Free energy of a sixteen-vertex model on the square lattice

Each edge of the infinite square lattice is empty (0) or carries a bond (1). A vertex has Boltzmann weight 2 with no bond, one bond or four bonds; 3 with two bonds in line or three bonds; 1 with two bonds at a right angle. Bound κ = lim Z^(1/N), where Z sums these weights on a rectangle of N vertices, with the outgoing edges free. The free energy per vertex is −kT ln κ.

Bounds are rounded outwards (lower ones down, upper ones up). Gaps and percentages come from the printed numbers.

Let λₙ and μₙ be the growth factors of Z per row on an open strip and on a cylinder, with rows of n vertices. Building Z column by column instead uses a matrix S that is symmetric, because the weights are mirror symmetric. Rayleigh's principle for S, with half of a strip as trial vector, gives κ^(n−m) ≥ λₙ/λₘ for even m < n, and tr Sⁿ gives κⁿ ≤ μₙ for even n (Calkin–Wilf).

Each growth factor is the top eigenvalue of a transfer matrix T, in which a row stands for the n edges that lead to the next. Rows equivalent under spatial symmetry form one class. Entry (i, j) sums the weights of all rows of class j that can follow one of class i.

With no vertices a row is one free edge, so λ₀ = 2.
Strip of 1, on 0, 1: T = [9 7; 7 11], so λ₁ = 10 + 5√2 ≈ 17.071.
Strip of 2, on 00, 01, 11: T = [41 64 25; 32 74 38; 25 76 61] maps (23, 26, 30) to (3357, 3800, 4381), so 3357/23 ≤ λ₂ ≤ 3800/26. Numerically, λ₂ ≈ 146.08.
Cylinder of 2, joined both ways round, on 00, 01, 11: T = [21 34 15; 17 39 18; 15 36 31] has the characteristic factor x³ − 91x² + 1228x − 3448, so μ₂ ≈ 75.300.
Strip of 3, on 000, 001, 010, 011, 101, 111: T = [187 292 147 230 114 90; 146 337 115 263 174 135; 147 230 218 338 90 131; 115 263 169 403 135 211; 114 348 90 270 267 207; 90 270 131 422 207 338] maps (36, 41, 40, 46, 46, 53) to (45178, 50930, 50073, 57614, 57645, 66398), so 50930/41 ≤ λ₃ ≤ 45178/36. Numerically, λ₃ ≈ 1250.5.
Cylinder of 3, on 000, 001, 011, 111: T = [95 225 180 50; 75 230 220 65; 60 220 265 105; 50 195 315 170] maps (22, 24, 27, 31) to (13900, 15125, 17010, 19555), so 17010/27 ≤ μ₃ ≤ 13900/22. Numerically, μ₃ ≈ 630.38.
Strip of 4, on 0000, 0001, 0010, 0011, 0101, 0110, 0111, 1001, 1011, 1111: T = [853 1332 1342 1050 1048 530 830 520 820 325; 666 1537 1049 1199 1209 415 945 794 1241 485; 671 1049 1522 1184 1189 769 1196 410 925 465; 525 1199 1184 1563 1220 596 1426 616 1451 750; 524 1209 1189 1220 1513 600 1386 625 1406 714; 530 830 1538 1192 1200 1213 1882 325 930 730; 415 945 1196 1426 1386 941 2237 485 1464 1169; 520 1588 820 1232 1250 325 970 1213 1882 730; 410 1241 925 1451 1406 465 1464 941 2212 1149; 325 970 930 1500 1428 730 2338 730 2298 1873] maps (7, 8, 8, 9, 9, 9, 10, 9, 10, 12) to (76095, 85583, 84023, 96464, 94962, 94904, 109213, 96364, 109113, 125803), so 125803/12 ≤ λ₄ ≤ 109213/10. Numerically, λ₄ ≈ 10706.
Cylinder of 4, on 0000, 0001, 0011, 0101, 0111, 1111: T = [433 1364 1080 538 860 175; 341 1311 1208 609 1086 235; 270 1208 1390 610 1422 370; 269 1218 1220 763 1382 354; 215 1086 1422 691 1841 579; 175 940 1480 708 2316 943] maps (23, 25, 28, 28, 32, 37) to (123358, 134941, 151604, 149483, 171594, 197792), so 149483/28 ≤ μ₄ ≤ 151604/28. Numerically, μ₄ ≈ 5377.1.

Each eigenvalue lies between a Rayleigh quotient and the largest ratio (Tv)ᵢ/vᵢ of a positive vector (Collatz–Wielandt), and what follows uses those enclosures unrounded, or the exact values. The table takes the best m, and gives the least gap so far in ln κ over the estimated entropy, Δ ≈ 1.31 per vertex.
n | m | κ ≥ | κ ≤ | gap/Δ | time
1 | 0 | 8.5355 | – | – | <0.01 s
2 | 0 | 8.5462 | 8.6776 | 1.2% | <0.01 s
3 | 2 | 8.5608 | – | 1.0% | <0.01 s
4 | 2 | 8.5611 | 8.5633 | 0.020% | <0.01 s
5 | 4 | 8.5616 | – | 0.015% | <0.01 s
6 | 4 | 8.561616 | 8.561661 | 0.00040% | <0.01 s
7 | 6 | 8.561630 | – | 0.00028% | <0.01 s
8 | 6 | 8.5616311 | 8.5616322 | 9.8×10⁻⁶% | <0.01 s
9 | 8 | 8.56163156 | – | 5.7×10⁻⁶% | <0.01 s
10 | 8 | 8.561631575 | 8.561631603 | 2.5×10⁻⁷% | 0.02 s

In ln κ, the row n = 4 lies 0.0047% of Δ below the best lower bound and 0.015% above the best upper one, whereas the naive λ₄^(1/4) = 10.17 lies 13% above the upper.

Altogether 2.1472907765 ≤ ln κ ≤ 2.1472907799. Averaging each vertex weight independently, like Pauling, gives κ ≈ 4 × 34/16 = 8.5000, whose logarithm lies 0.55% of Δ below the lower bound.